Closing an energy window from both sides: 6 electrons in 7 orbitals of GaN at 2.05 Å

GaN, with its nuclei 2.05 Å apart along z. We keep 6 electrons in 7 localized ROHF/def2-TZVP orbitals of the triplet, and freeze the other 32. Filled in the mean field: 1 = s(Ga), 2 = px(N). Half filled: 3 = σ(Ga–N), 4 = py(N). Empty: 5 = px(Ga), 6 = py(Ga), 7 = σ*(Ga–N).

H = Σ h_pq E_pq + ½ Σ (pq|rs)(E_pq E_rs − δ_qr E_ps), where E_pq = a_p†a_q + b_p†b_q, and a and b annihilate up and down electrons. Our bounds are for this finite model, defined by these rounded integrals, with h_pq = h_qp, (pq|rs) = (qp|rs) = (rs|pq) and all others zero. Repulsion integrals under 4 were replaced by their mean field. All energies are in millihartree.
h11 = −1766, h22 = −2386, h33 = −2440, h44 = −2477, h55 = −1507, h66 = −1450, h77 = −1622, h13 = −264, h17 = −133, h25 = 279, h37 = 235, h46 = 171
(11|11) = 374, (11|22) = 230, (11|33) = 246, (11|44) = 227, (11|55) = 315, (11|66) = 321, (11|77) = 309, (22|22) = 557, (22|33) = 512, (22|44) = 537, (22|55) = 271, (22|66) = 236, (22|77) = 334, (33|33) = 583, (33|44) = 546, (33|55) = 267, (33|66) = 245, (33|77) = 347, (44|44) = 635, (44|55) = 260, (44|66) = 244, (44|77) = 343, (55|55) = 308, (55|66) = 276, (55|77) = 286, (66|66) = 313, (66|77) = 281, (77|77) = 334
(12|12) = 7, (13|13) = 30, (14|14) = 4, (15|15) = 62, (16|16) = 66, (17|17) = 45, (23|23) = 27, (24|24) = 28, (25|25) = 50, (27|27) = 15, (34|34) = 31, (35|35) = 7, (36|36) = 6, (37|37) = 58, (45|45) = 4, (46|46) = 26, (47|47) = 14, (56|56) = 16, (57|57) = 19, (67|67) = 20
(11|13) = −21, (11|25) = 25, (11|37) = 36, (11|46) = 17, (22|13) = 70, (22|17) = 32, (22|25) = −111, (22|37) = −93, (22|46) = −67, (33|13) = 77, (33|17) = 24, (33|25) = −99, (33|37) = −108, (33|46) = −70, (44|13) = 76, (44|17) = 31, (44|25) = −110, (44|37) = −106, (44|46) = −89, (55|17) = 17, (55|25) = 7, (55|37) = 9, (66|13) = −7, (66|17) = 17, (66|25) = 11, (66|37) = 18, (66|46) = 12, (77|13) = 21, (77|17) = 21, (77|25) = −20, (77|37) = −16, (77|46) = −13
(12|15) = 17, (12|23) = 6, (12|57) = 7, (13|17) = 23, (13|25) = −23, (13|37) = −27, (13|46) = −15, (14|16) = 11, (14|34) = 6, (14|67) = 6, (15|27) = 10, (15|35) = −8, (15|57) = 13, (16|36) = −8, (16|47) = 7, (16|67) = 15, (23|27) = −4, (23|35) = −8, (23|57) = 6, (24|26) = −5, (24|45) = −9, (24|56) = 5, (25|37) = 42, (25|46) = 29, (26|56) = 4, (34|36) = −6, (34|47) = −6, (34|67) = 5, (36|67) = 4, (37|46) = 30

We want a narrow window on the energy E of the lowest triplet. Is the lower bound or the trial state more at fault? The variational 2-RDM (two-electron reduced density matrix) lower bound, or bootstrap, is a semidefinite program. Its unknowns are the one- and two-body moments (expectation values), and it minimizes ⟨H⟩ under conditions that the true state meets. The moments that it finds, the minimizer, need not be those of any state. They can be taken real, and averaged over spin rotations and the changes of orbitals' signs that leave H unchanged. For an open shell, averaging over rotations makes the program smaller but the bound weaker. We start with the sum rules ⟨N⟩ = 6, ⟨E_pq N⟩ = 6⟨E_pq⟩ and ⟨S²⟩ = 2, and with ⟨O†O⟩ ≥ 0 for every O that removes two electrons (the P condition), adds two (Q) or moves one (G). At each step we try further conditions, going on to larger ones, up to a limit, if none gains much. We shortlist them by their results, and from that list keep the cheapest that gains at least three quarters as much as the best. We then try some larger trial states, and take the smallest that would gain more than that condition did. As if full CI were out of reach, we allow at most 499 coefficients.

For orbital 1, say, α1 = a1†a1, β1 = b1†b1, α1′ = 1 − α1, n1 = E11, m1 = 2 − n1, q1 = n1 − 1, S1 is its spin, and z1, s1 and d1 project on zero, single and double occupation. A configuration lists the number of electrons in each orbital. The upper bound comes from a cheap configuration-interaction (CI) trial state, here CI in the configurations 2211000, 0211020, 0211200, 2101101, 2011200, 1121100, 1211001 and 2110110, at −7937.581. Its main configurations, with their weights rounded down, are 2211000 96.8%, 0211020 0.91%, 0211200 0.74%, 1121100 0.43%, 2101101 0.34%, 2011200 0.29%. We start from the minimizer's likeliest configuration, and add others, now and later, in order of their gains in perturbation theory. Numbers are computed in floating point unless they are called proved. Proved bounds are rounded outwards. Unproved energies and gains can be off by 1 in their last digit, as we round them so that they add up. Working uses the printed numbers, an expectation value given without working uses the unrounded moments, and a 0 may be a small number rounded.

Step 1. P, Q and G give −7985.316, which leaves a gap of 47.735. We show a few of the moments, rounded, in units of 10⁻⁴. We mostly pick ones that differ a lot from the trial state's, or that a test below depends on.
moment | meaning | trial state | minimizer
d7 | σ*(Ga–N) doubly occupied | 0 | 176
m2 | holes in px(N) | 154 | 6387
q3 | excess electrons in σ(Ga–N) | 9 | 3264
q4 | excess electrons in py(N) | −17 | 1774
m1q4 | holes in s(Ga) times excess electrons in py(N) | 0 | −214
S3·S7 | spin correlation of σ(Ga–N) and σ*(Ga–N) | −12 | −202
E52 | an electron from px(N) to px(Ga) | 0 | 562
Against the trial state, the minimizer changes the terms of H that move no electrons by +52.83. Among the others, it saves most on moving an electron from px(N) to px(Ga) (−15.98), then an electron from σ(Ga–N) to σ*(Ga–N) (−14.66), then an electron from py(N) to py(Ga) (−12.71).

Erdahl's T1 condition is ⟨O†O + OO†⟩ ≥ 0 for any sum O of products of three annihilators. The three-body terms cancel. T2 is like T1, but for products of a creator followed by two annihilators. The negative eigenvalues of the whole T1 matrix, over spin orbitals, add up to −6766 in those units, with most weight on products of the orbitals 156 (12%), 137 (7%), 225 (6%) and 136 (6%). Those of T2 add up to −25731, led by 2†16 (5%), 6†46 (3%), 5†25 (3%) and 4†15 (3%).

To find the numbered tests, we scan thousands of simple inequalities at the minimizer, and pick a few that it breaks, favouring short ones with a large estimated gain.

(1) An orbital that is empty or doubly occupied acts as a spin ½ (Anderson's pseudospin), which adding a pair flips. W = ¼[(n1 − 1)(n4 − 1) + (E14² + E41²)] is a product of the pseudospins of s(Ga) and py(N). It is ¼ or −¾ if neither is singly occupied, and otherwise 0. So W ≤ ¼(1 − s4).
⟨¼(1 − s4) − W⟩ = ⟨¼ − ¼ q4 − ¼ s4 + ¼ m1q4 − ½ E41²⟩ = 2500 − ¼(1774) − ¼(8177) + ¼(−214) − ½(78) ≈ −80, which is impossible. The trial state gives 8.3.

(2) W = 2 S3·S7 − S1·S7 vanishes unless σ*(Ga–N) has an unpaired electron. If only orbital 3 has one too, W ≥ −3/2, and if only 1 has, W ≥ −¼. If both have, W is ¼ in the quartet and −¼ ± ½√7 in the doublets. So, rounding down, W ≥ −(13/8) s7.
⟨(13/8) s7 + 2 S3·S7 − S1·S7⟩ = (13/8)(133) + 2(−202) − 8 ≈ −196, which is impossible. The trial state gives 62. Mixing in 196/258 ≈ 76% of the trial state would repair it, so alone it can close at most that much of the gap.

T2′ extends T2 by letting each of its two squares add its own single annihilators, on any of the same orbitals, to O. Braces limit O to some orbitals. Three sets in braces give the orbitals for each of O's three factors. We can ask that a few orbitals have a positive reduced density matrix, with only the electron numbers and spins that the other orbitals can complete. Its higher moments are new unknowns, shared with any other condition on those orbitals.
A condition's cost is its number of Lagrange multipliers: one for an equation or inequality, and r(r + 1)/2 for each spin block with r rows, which makes 3724 for P, Q and G. Its least eigenvalue is that of its matrix at the current minimizer, in the moments' units, with a row for each distinct product of operators. Its gain is the rise in the bound when we add it and solve again. A density matrix has a row for each allowed state. Higher moments are chosen to make the least eigenvalue as large as possible, even where kept conditions share them.
To search for good orbitals for a type of condition, we estimate the gains of many choices, solve with up to three of the most promising, and list the best. Other candidates may just take the orbitals of a numbered test. In all we solve with 14 conditions, and list 8.
condition | cost | least eigenvalue | gain
(2) alone | 1 | – | 0.199
(1) alone | 1 | – | 0.127
density matrix of {1,4} | 15 | −40 | 0.149
density matrix of {1,3,7} | 104 | −12 | 2.462
density matrices of {1,2,5}, {1,3,7}, {1,4,6} and {3,6,7} | 416 | −18 | 5.491
T2 on {1,3,7}†{4,6}{1,2,5} | 837 | −181 | 1.220
T1 on {1,3,4,6,7} | 875 | −240 | 2.561
T2′ on {1,7}†{1,2,3,7}{1,2,3,7} | 898 | −130 | 1.119
We keep the density matrices of {1,2,5}, {1,3,7}, {1,4,6} and {3,6,7}, and the gap falls to 42.244.

We can also lower the upper bound. The trial state has 16 coefficients, one for each spin-adapted configuration, and we try some with more.
trial state | coefficients | fall in energy
the same CI with 2111100, 0211002, 1111101 and 2200011 added | 30 | 7.094
the same CI with 2111100, 0211002, 1111101, 2200011, 1221000, 0212010, 2001201 and 0221001 added | 34 | 10.069
CISD (up to two electrons moved from 2211000) | 183 | 11.201
multireference CISD (up to two electrons moved from 2211000, 0211020 or 0211200) | 351 | 16.890
We move to the same CI with 2111100, 0211002, 1111101 and 2200011 added, at −7944.675, and the gap falls to 35.150.

Step 2. The unit is now 10⁻³.
moment | meaning | trial state | minimizer
m2 | holes in px(N) | 49 | 627
q3 | excess electrons in σ(Ga–N) | 0 | 355
m2q3 | holes in px(N) times excess electrons in σ(Ga–N) | 1 | 340
m2q4 | holes in px(N) times excess electrons in py(N) | −2 | 189
E52 | an electron from px(N) to px(Ga) | 129 | 51

The negative eigenvalues of T1 add up to −409, led by 156 (15%), 335 (6%), 235 (6%) and 135 (5%). Those of T2 add up to −1422, led by 5†25 (4%), 2†15 (4%), 1†15 (4%) and 2†16 (4%).

(3) This tests the amplitude for moving two electrons from px(N) and σ*(Ga–N) to σ(Ga–N) and px(Ga) with the T1 operators u = a2b3a7, v = b2a3a7 and w = a3b3a5, writing (u,v) for ⟨u†v + vu†⟩.
(u,u) = ⟨α2β3α7 + α2′β3′α7′⟩ = ⟨¼ m2 + ¼ n7 − ¼ m2q3 − ¼ m2n7 + ¼ q3n7 − ⅓ S2·S3 + ⅓ S2·S7 − ⅓ S3·S7⟩ = ¼(627) + ¼(47) − ¼(340) − ¼(41) + ¼(−7) − ⅓(66) + ⅓(−4) − ⅓(−18) ≈ 54
(v,v) = ⟨β2α3α7 + β2′α3′α7′⟩ = ⟨¼ m2 + ¼ n7 − ¼ m2q3 − ¼ m2n7 + ¼ q3n7 − ⅓ S2·S3 − ⅓ S2·S7 + ⅓ S3·S7⟩ = ¼(627) + ¼(47) − ¼(340) − ¼(41) + ¼(−7) − ⅓(66) − ⅓(−4) + ⅓(−18) ≈ 45
(w,w) = ⟨α3β3α5 + α3′β3′α5′⟩ = ⟨½ − ½ q3 − ½ s3 + ½ q3n5⟩ = 500 − ½(355) − ½(632) + ½(−10) = 1.5
(u,v) = ⟨−a2†b3†b2a3⟩ = ⟨⅔ S2·S3⟩ = ⅔(66) = 44
(u,w) = ⟨a3†a5†a7a2⟩ = ⟨⅙ E32E57 − ⅙ E52E37⟩ = ⅙(−44) − ⅙(55) = −16.5
(v,w) = ⟨−a5†b3†b2a7⟩ = ⟨−⅓ E32E57 − ⅙ E52E37⟩ = −⅓(−44) − ⅙(55) = 5.5
For O = u − v + w, (O,O) = 54 + 45 + 1.5 − 2(44) + 2(−16.5) − 2(5.5) = −31.5, which is impossible. The trial state gives 10.6.

(4) X = m2 − q4, or 3 less the electrons in px(N) and py(N), takes integer values, so X² ≥ X.
⟨X⟩ = ⟨m2 − q4⟩ = 627 − 133 = 494
⟨X²⟩ = ⟨1 + m2 + 2 z2 − s4 − 2 m2q4⟩ = 1000 + 627 + 2(18) − 851 − 2(189) = 434
⟨½X(X − 1)⟩ = ½(434) − ½(494) = −30, which is impossible. The trial state gives 8. So alone it can close at most 30/38 ≈ 79% of the gap.

Doublet or quartet limits O to that spin.
We solve with 22 conditions, and list 9. From a long list like this one we also drop some at random, but never the best of all.
condition | cost | least eigenvalue | gain
(4) alone | 1 | – | 0.158
(4) for every choice of orbitals | 21 | – | 0.158
T1 on {3}{2,3}{5,7} | 24 | −13 | 0.414
quartet T1 on {1,2,3,4,5,6} | 210 | −5.5 | 0.239
T1 on {1,3,4,6,7} | 875 | −17 | 0.843
density matrix of {2,3,5,7} | 878 | −0.38 | 1.916
density matrix of {2,4,5,6} | 878 | −0.67 | 4.048
T1 on {2,3,4,5,6,7} | 2695 | −18 | 2.309
T2 on {4,5,6}†{1,2,4,5}{1,2,4,6} | 2880 | −13 | 0.639
We keep the density matrix of {2,4,5,6}, and the gap falls to 31.102.

trial state | coefficients | fall in energy
the same CI with 1221000 and 0221001 added | 32 | 1.958
the same CI with 1221000, 0221001, 2001201, 0212010, 1201020, 2100111, 2010210 and 1011201 added | 42 | 4.072
CISD (up to two electrons moved from 2211000) | 183 | 4.107
multireference CISD (up to two electrons moved from 2211000, 2111100 or 0211020) | 408 | 11.206
We move to the same CI with 1221000, 0221001, 2001201, 0212010, 1201020, 2100111, 2010210 and 1011201 added, at −7948.747, and the gap falls to 27.030.

Step 3. The unit is now 10⁻⁴.
moment | meaning | trial state | minimizer
m2 | holes in px(N) | 617 | 5928
q3 | excess electrons in σ(Ga–N) | 75 | 4384
m1n5 | holes in s(Ga) times electrons in px(Ga) | 353 | 996
m1n6 | holes in s(Ga) times electrons in py(Ga) | 390 | 850
E52E73 | electrons from px(N) to px(Ga) and from σ(Ga–N) to σ*(Ga–N) | −1002 | −1871
Against the trial state, the minimizer changes the terms of H that move no electrons by +14.82. Among the others, it saves most on moving two electrons from px(N) and σ(Ga–N) to px(Ga) and σ*(Ga–N) (−7.30), then two electrons from σ(Ga–N) and py(N) to py(Ga) and σ*(Ga–N) (−5.53), then a pair from σ(Ga–N) to σ*(Ga–N) (−4.88).

The negative eigenvalues of T1 add up to −2748, led by 156 (16%), 125 (6%), 237 (5%) and 235 (5%). Those of T2 add up to −9247, led by 1†15 (6%), 1†12 (4%), 2†15 (4%) and 5†25 (4%).

(5) This tests the amplitude for moving an electron from s(Ga) to σ(Ga–N) with the T1 operators u = a1b5a6, v = b1a5a6 and w = a3b5a6.
(u,u) = ⟨α1β5α6 + α1′β5′α6′⟩ = ⟨½ m1 − ¼ m1n5 − ¼ m1n6 + ¼ n5n6 − ⅓ S1·S5 + ⅓ S1·S6 − ⅓ S5·S6⟩ = 3
(v,v) = ⟨β1α5α6 + β1′α5′α6′⟩ = ⟨½ m1 − ¼ m1n5 − ¼ m1n6 + ¼ n5n6 − ⅓ S1·S5 − ⅓ S1·S6 + ⅓ S5·S6⟩ = −4, which is already impossible
(w,w) = ⟨α3β5α6 + α3′β5′α6′⟩ = ⟨½ − ½ q3 − ¼ n5 − ¼ n6 + ¼ q3n5 + ¼ q3n6 + ¼ n5n6 − ⅓ S3·S5 + ⅓ S3·S6 − ⅓ S5·S6⟩ = 2580
(u,v) = ⟨−a1†b5†b1a5⟩ = ⟨⅔ S1·S5⟩ = 26
(u,w) = ⟨−a3†a1 + a3†a1β5 + a3†a1α6⟩ = ⟨−½ E31 + ⅓ E31n5 + ⅙ E31n6 + ⅙ E51E35 − ⅙ E61E36⟩ = −329
(v,w) = ⟨−a3†b5†b1a5⟩ = ⟨−⅙ E31n5 − ⅓ E51E35⟩ = 12
For O = 8u − 4v + w, (O,O) = 64(3) + 16(−4) + 2580 − 64(26) + 16(−329) − 8(12) = −4316, which is impossible. The trial state gives 7850.

(6) An odd number of electrons in s(Ga), px(Ga), py(Ga) and σ*(Ga–N) leaves a net spin. With Y = m1 − n5 − n6 − n7 + 1 and T = S1 − S5 − S6 − S7, Y + 2Tz is odd, so its square is at least 1, and averaging over rotations gives 3Y² + 4T² ≥ 3.
⟨Y²⟩ = ⟨1 + 3 m1 − n5 − n6 − n7 + 2 z1 + 2 d5 + 2 d6 + 2 d7 − 2 m1n5 − 2 m1n6 − 2 m1n7 + 2 n5n6 + 2 n5n7 + 2 n6n7⟩ = 8769
⟨T²⟩ = ⟨¾ s1 + ¾ s5 + ¾ s6 + ¾ s7 − 2 S1·S5 − 2 S1·S6 − 2 S1·S7 + 2 S5·S6 + 2 S5·S7 + 2 S6·S7⟩ = 728
⟨3Y² + 4T² − 3⟩ = 3(8769) + 4(728) − 30000 = −781, which is impossible. The trial state gives 2208. So alone it can close at most 781/2989 ≈ 26% of the gap.

We solve with 13 conditions, and list 9.
condition | cost | least eigenvalue | gain
(6) alone | 1 | – | 0.079
T1 on {1,3,5,6} | 220 | −69 | 0.285
quartet T1 | 630 | −39 | 0.236
density matrix of {1,3,5,6} | 878 | −1.3 | 0.993
density matrix of {1,5,6,7} | 878 | −1.8 | 1.719
T2 on {1,5}†{1,3,5}{1,2,3,7} | 991 | −131 | 0.552
T1 on {2,3,4,5,6,7} | 2695 | −85 | 0.653
T1 on {1,2,3,5,6,7} | 2695 | −145 | 1.372
T1 on {1,2,3,4}{1,2,3,4,5}{1,2,3,4,6,7} | 4035 | −163 | 2.448
We keep T1 on {1,2,3,4}{1,2,3,4,5}{1,2,3,4,6,7}, and the gap falls to 24.582.

trial state | coefficients | fall in energy
the same CI with 1220010 and 0111120 added | 46 | 0.595
the same CI with 1220010, 0111120, 2011002, 1210011, 0121101, 1021200, 1201200 and 0111102 added | 58 | 1.630
CISD (up to two electrons moved from 2211000) | 183 | 0.035
CI with at most two singly occupied orbitals | 210 | −2.956
The condition gained more, so the trial state stays.

Step 4.
moment | meaning | trial state | minimizer
m2 | holes in px(N) | 617 | 6625
q3 | excess electrons in σ(Ga–N) | 75 | 4718
s3 | σ(Ga–N) singly occupied | 9774 | 5142
E52E73 | electrons from px(N) to px(Ga) and from σ(Ga–N) to σ*(Ga–N) | −1002 | −1718
E73E64 | electrons from σ(Ga–N) to σ*(Ga–N) and from py(N) to py(Ga) | −242 | −1210

The negative eigenvalues of T1 add up to −320, led by 117 (21%), 156 (9%), 347 (7%) and 115 (5%). Those of T2 add up to −3479, led by 1†17 (6%), 1†15 (6%), 1†13 (4%) and 1†12 (4%).

We solve with 7 conditions, and list 5.
condition | cost | least eigenvalue | gain
quartet T1 | 630 | 12 | 0.000
T1 on {1,3,4,6,7} | 875 | −15 | 0.065
density matrix of {1,5,6,7} | 878 | −1.1 | 0.978
density matrices of {1,5,6,7} and {2,3,5,7} | 1756 | −1.7 | 2.159
T2′ on {1,2,3,5,7}†{1,2,3}{1,5,7} | 5380 | −63 | 0.609
We keep the density matrices of {1,5,6,7} and {2,3,5,7}, and the gap falls to 22.423.

trial state | coefficients | fall in energy
the same CI with 1220010 and 0111120 added | 46 | 0.595
the same CI with 1220010, 0111120, 2011002, 1210011, 0121101, 1021200, 1201200 and 0111102 added | 58 | 1.630
multireference CISD (up to two electrons moved from 2211000, 2111100 or 1121100) | 380 | 8.084
CISDT (up to three electrons moved from 2211000) | 435 | 8.389
We move to multireference CISD (up to two electrons moved from 2211000, 2111100 or 1121100), at −7956.831, and the gap falls to 14.339.

Step 5.
moment | meaning | trial state | minimizer
m2 | holes in px(N) | 10086 | 6701
q3 | excess electrons in σ(Ga–N) | 9637 | 4174
s3 | σ(Ga–N) singly occupied | 221 | 5659
E52 | an electron from px(N) to px(Ga) | −696 | 336
E64 | an electron from py(N) to py(Ga) | 285 | 1145
Against the trial state, the minimizer changes the terms of H that move no electrons by +39.51. Among the others, it saves most on moving an electron from px(N) to px(Ga) (−10.99), then an electron from py(N) to py(Ga) (−9.90), then two electrons from px(N) and py(N) to px(Ga) and py(Ga) (−5.18).

The negative eigenvalues of T1 add up to −198, led by 347 (12%), 156 (12%), 446 (7%) and 147 (6%). Those of T2 add up to −2298, led by 1†13 (8%), 1†12 (7%), 1†17 (6%) and 1†15 (5%).

We solve with 12 conditions, and list 9.
condition | cost | least eigenvalue | gain
density matrices of {1,2,3}, {1,2,4}, {1,2,6} and {1,2,7} | 416 | 0.35 | 0.007
T1 on {1,3,4,6,7} | 875 | −18 | 0.078
density matrix of {1,5,6,7} | 878 | 0.14 | 0.000
T2 on {1,2,3,5,7}†{1,2,3}{1,2,5,7} | 6085 | −66 | 0.408
all of T1 | 6958 | −23 | 0.452
T2′ on {1,3,4,6,7} | 10455 | −87 | 0.897
T2′ on {1,2,3,4,5,7}†{1,2,3}{1,3,5,6,7} | 17163 | −112 | 0.801
T2′ on {1,2,3,4,5,6,7}†{1,5,6,7}{1,2,3,5,6,7} | 33292 | −249 | 3.640
T2 on {1,3,4,5,6,7}†{1,2,3,6,7}{1,4,5,6,7} | 36936 | −70 | 1.061
The last addition has cut the gain of the density matrix of {1,5,6,7} from 0.978 to 0.000. We keep T2′ on {1,2,3,4,5,6,7}†{1,5,6,7}{1,2,3,5,6,7}, and the gap falls to 10.699.

trial state | coefficients | fall in energy
the same CI with 0111021, 2100012 and 0101202 added | 385 | 0.406
the same CI with 0111021, 2100012, 0101202, 0101022, 0011121, 0110211, 0120012 and 0112011 added | 396 | 0.705
multireference CISD (up to two electrons moved from 2121000, 2111001 or 0121020) | 408 | 0.532
CISDT (up to three electrons moved from 2121000) | 435 | 0.387
The condition gained more, so the trial state stays.

Step 6.
moment | meaning | trial state | minimizer
m2 | holes in px(N) | 10086 | 7376
q3 | excess electrons in σ(Ga–N) | 9637 | 5254
s3 | σ(Ga–N) singly occupied | 221 | 4549
E52 | an electron from px(N) to px(Ga) | −696 | 65
E64 | an electron from py(N) to py(Ga) | 285 | 1040

The negative eigenvalues of T1 add up to −108, led by 337 (23%), 446 (17%), 347 (13%) and 156 (8%). Those of T2 add up to −748, led by 7†47 (11%), 6†37 (11%), 7†37 (10%) and 6†47 (9%).

condition | cost | least eigenvalue | gain
quartet T1 | 630 | 40 | 0.000
all of T1 | 6958 | −19 | 0.267
T2′ on {1,3,4,5,6,7}†{3,6,7}{1,3,4,5,6} | 16824 | −48 | 0.390
T2 on {1,3,4,5,6,7}†{1,2,3,6,7}{1,4,5,6,7} | 36936 | −49 | 0.357
T2 on {1,3,4,5,6,7}†{1,2,3,5,6,7}{1,2,3,4,5,6,7} | 49617 | −49 | 0.415
We keep T2′ on {1,3,4,5,6,7}†{3,6,7}{1,3,4,5,6}, and the gap falls to 10.309.

trial state | coefficients | fall in energy
the same CI with 0111021, 2100012 and 0101202 added | 385 | 0.406
the same CI with 0111021, 2100012, 0101202, 0101022, 0011121, 0110211, 0120012 and 0112011 added | 396 | 0.705
multireference CISD (up to two electrons moved from 2121000, 2111001 or 0121020) | 408 | 0.532
CISDT (up to three electrons moved from 2121000) | 435 | 0.387
We move to the same CI with 0111021, 2100012 and 0101202 added, at −7957.237, and the gap falls to 9.903.

We stop here, as the conditions' gains have become small next to their total so far.

These six additions cost 57201. Leaving out each addition in turn would lose 0.258, 2.114, 0.443, 1.073, 3.647 and 0.390. For comparison, with the last trial state, P, Q and G would leave 19.133 with all of T1 at a cost of 6958, or 4.549 with all of T2′ at a cost of 74781.

For the member of the multiplet with Sz = S, which S₊ annihilates, instead of the average over rotations, P, Q and G alone would cost 10675 and leave an energy gap of 13.175.

For the conditions that we kept, the Lagrange multipliers write H as a constant plus terms with nonnegative expectation values (a sum-of-squares certificate, too long to print). Rounding them and the trial state, checking in exact arithmetic and rounding the result outwards proves −7967.141 ≤ E ≤ −7957.237.
Evaluating the certificate in the trial state shows where the remaining gap is, rounded so as to add up: 0.633 in P, 0.446 in Q, 2.905 in G, 0.382 in the density matrices of {1,2,5}, {1,3,7}, {1,4,6} and {3,6,7}, 0.989 in the density matrix of {2,4,5,6}, 0.753 in T1 on {1,2,3,4}{1,2,3,4,5}{1,2,3,4,6,7}, 0.678 in the density matrices of {1,5,6,7} and {2,3,5,7}, 2.007 in T2′ on {1,2,3,4,5,6,7}†{1,5,6,7}{1,2,3,5,6,7} and 1.110 in T2′ on {1,3,4,5,6,7}†{3,6,7}{1,3,4,5,6}. Full CI, which is affordable here, gives −7957.620, so 0.383 of the gap is the trial state's own error.